Six s and d bosons between the U(5) and SU(3) limits: the lowest L = 4 level

In the interacting boson model of a nucleus, six bosons occupy one s and five d states. With n_d the number of d bosons, d̃_m = (−1)^m d_(−m) and T_k = [d† × d̃] coupled to rank k,
H = 20 n_d − Q·Q, Q = d†s + s†d̃ − (√7/2) T₂,
in units of the quadrupole strength. Bound E, the lowest energy with angular momentum L = 4.

After allowing for any numerical error, bounds are rounded outwards (lower ones down, upper ones up), and gaps come from the printed numbers. In the pair matrices, diagonal elements are rounded down, and the others away from zero.

Q is a generator of SU(3), and Q·Q = C/2 − 3L(L + 1)/8, with the Casimir C = λ² + μ² + λμ + 3λ + 3μ. So at L = 4, H = f − 0.5 C, with f = 20 n_d + 7.5, and E is at least the sum of the parts' minima. This L needs n_d ≥ 2, so f ≥ 47.5. With C ≤ 12·15 (at λ = 12, μ = 0), E ≥ 47.5 − 90 ≥ −42.50.

H is also a sum over 15 pairs, once one-body terms are shared among 5 partners. On the pair states (s², d²) of spin 0, (sd, d²) of spin 2 and d² of spin 4, the pair Hamiltonian, rounded so that its lowest eigenvalues can only fall, is [−2, −4.4722; −4.4722, 3.4], [0.45, 3.7417; 3.7417, 7.65] and 5.9, with lowest eigenvalues ≥ −4.5241, −1.1424 and 5.9. So E ≥ 15·(−4.5241) ≥ −67.87. Fixing ⟨L·L⟩ = 20 gives −32.00. That optimum is no state, since its unrounded moments give ⟨|d†s − s†d̃|²⟩ ≈ −5.5 and ⟨T₃·T₃⟩ ≈ −0.028.

Squares of one-body operators can't be negative, so they can be subtracted from H first, as can any multiple of L·L − 20, which vanishes in this sector. The best choice, rounded, is O₁†·O₁ + 0.808 (L·L − 20), with O₁ = −0.37 d†s + 0.95 s†d̃ + 0.11 (√7/2) T₂. The pair matrices become [−1.1965, −2.9002; −2.9002, 11.8223], [−0.8034, 3.6223; 3.6223, 11.2757] and −1.8075, with lowest eigenvalues ≥ −1.8134, −1.8064 and −1.8075. So E ≥ 15·(−1.8134) ≥ −27.21. Unrounded, the bound is −27.17. Reoptimized, it falls to −32.00 without the squares of rank 2, while any other one kind can be left out to these digits.

The lowest L = 4 states of the three symmetry limits, and diagonalization (29 states), give upper bounds. The relaxations' moments are uncertified.
source | bound on E | ⟨n_d⟩ | ⟨n_d²⟩ | ⟨Q·Q⟩
U(5) vibrator | ≤ −2.49 | 2.00 | 4.00 | 42.50
O(6) γ-soft rotor | ≤ −2.14 | 2.86 | 9.29 | 59.29
SU(3) rotor | ≤ −3.71 | 3.94 | 16.77 | 82.50
diagonalization | ≤ −17.99 | 2.64 | 7.75 | 70.81
with squares (30 ms) | ≥ −27.17 | 1.56 | 7.09 | 58.28
pairs and L·L (20 ms) | ≥ −32.00 | 1.51 | 9.08 | 62.27
So −27.17 ≤ E ≤ −17.99, with the lower bound from the unrounded squares, which aren't printed. Relative to the quadrupole energy 70.81, the gaps are 35% for the separate Casimirs, 20% for pairs with ⟨L·L⟩ fixed and 13% with squares. Those last two fix only the mean of L·L, and mixing 5/39 of the true L = 12 level into the L = 0 one meets that at the energy (5/39)·88.50 + (34/39)·(−42.45) ≈ −25.66, which no positivity condition could exclude.

Two lower bounds and the upper bound, for even L up to 8:
L | Casimirs | with squares | E ≤
0 | −90.00 | −43.23 | −42.45
2 | −67.75 | −38.44 | −32.87
4 | −42.50 | −27.17 | −17.99
6 | −14.25 | −9.34 | 1.89
8 | 17.00 | 15.08 | 26.41
E(2) − E(0) lies between 4.01 and 10.36, and the ratio [E(4) − E(0)]/[E(2) − E(0)] between 1.55 and 6.10.